Tsirelson's bound for a Bell operator with 3 + 2 observables

Hermitian operators Aᵢ on one system and Bⱼ on another all square to 1. Let E₀ be the least mean of H over all such operators and all states. Does the bound for numbers ±1 still hold?
  (a) H = A₁(2B₁ + B₂) + A₂(2B₁ + 3B₂) + A₃(3B₁ − 2B₂)
  (b) H = A₁(3B₁ + 2B₂) + A₂(3B₁ − 3B₂) + A₃(2B₁ − 2B₂)
  (c) H = A₁(2B₁ + 2B₂) + A₂(2B₁ − 2B₂) + A₃(2B₁ + B₂)

Bounds are rounded outwards (lower ones down, upper ones up). Percentages come from the rounded numbers as printed.

(a) Write H = Σ AᵢCᵢ. With numbers ±1, the best A's give −Σ|Cᵢ|, and B₁ = 1 loses nothing. The signs of the B's give Σ|Cᵢ| = 9 for ++, 7 for +−. So classically H ≥ −9.

For operators, with braces for anticommutators,
  C₁² = 5 + 2{B₁, B₂}
  C₂² = 13 + 6{B₁, B₂}
  C₃² = 13 − 6{B₁, B₂}
Weights are chosen roughly in proportion to 1/√⟨Cᵢ²⟩ at a numerical minimum of ⟨H⟩. The anticommutators cancel or fit into squares: W = 3C₁² + 2C₂² + 3C₃² = 80. As ⟨AᵢCᵢ⟩² ≤ ⟨Cᵢ²⟩, Cauchy–Schwarz gives ⟨H⟩² ≤ (1/3 + 1/2 + 1/3)·80 = 280/3, and E₀ ≥ −9.6610.

In a singlet, spin components along unit vectors a and b have the mean product −a·b, so an Aᵢ along Cᵢ gives minus its length. With Pauli matrices Z and X, take B₁ = Z, B₂ = (1/2)Z + (√3/2)X. Then
  C₁ = (5/2)Z + (√3/2)X, of length √7
  C₂ = (7/2)Z + (3√3/2)X, of length √19
  C₃ = 2Z − √3 X, of length √7
and ⟨H⟩ = −2√7 − √19 ≤ −9.6504, which breaks the classical bound.

Hence −9.6610 ≤ E₀ ≤ −9.6504, a gap of 1.6% of the trial state's violation of the classical bound (9.6504 − 9 = 0.6504).

(b) The signs of the B's give Σ|Cᵢ| = 5 for ++, 11 for +−. So classically H ≥ −11.

For operators,
  C₁² = 13 + 6{B₁, B₂}
  C₂² = 18 − 9{B₁, B₂}
  C₃² = 8 − 4{B₁, B₂}
Then W = 5C₁² + 2C₂² + 3C₃² = 125. So ⟨H⟩² ≤ (1/5 + 1/2 + 1/3)·125 = 775/6, and E₀ ≥ −11.3652.

Take B₁ = Z, B₂ = −(3/5)Z − (4/5)X. Then
  C₁ = (9/5)Z − (8/5)X, of length √145/5
  C₂ = (24/5)Z + (12/5)X, of length 12√5/5
  C₃ = (16/5)Z + (8/5)X, of length 8√5/5
and ⟨H⟩ ≤ −11.3525, which breaks the classical bound.

Hence −11.3652 ≤ E₀ ≤ −11.3525, a gap of 3.6% of the trial state's violation of the classical bound (11.3525 − 11 = 0.3525).

(c) The signs of the B's give Σ|Cᵢ| = 7 for ++, 5 for +−. So classically H ≥ −7.

For operators,
  C₁² = 8 + 4{B₁, B₂}
  C₂² = 8 − 4{B₁, B₂}
  C₃² = 5 + 2{B₁, B₂}
Then W = 3C₁² + 5C₂² + 4C₃² = 84. So ⟨H⟩² ≤ (1/3 + 1/5 + 1/4)·84 = 329/5, and E₀ ≥ −8.1118.

Take B₁ = Z, B₂ = (1/2)Z + (√3/2)X. Then
  C₁ = 3Z + √3 X, of length 2√3
  C₂ = Z − √3 X, of length 2
  C₃ = (5/2)Z + (√3/2)X, of length √7
and ⟨H⟩ = −2 − 2√3 − √7 ≤ −8.1098, which breaks the classical bound.

Hence −8.1118 ≤ E₀ ≤ −8.1098, a gap of 0.18% of the trial state's violation of the classical bound (8.1098 − 7 = 1.1098).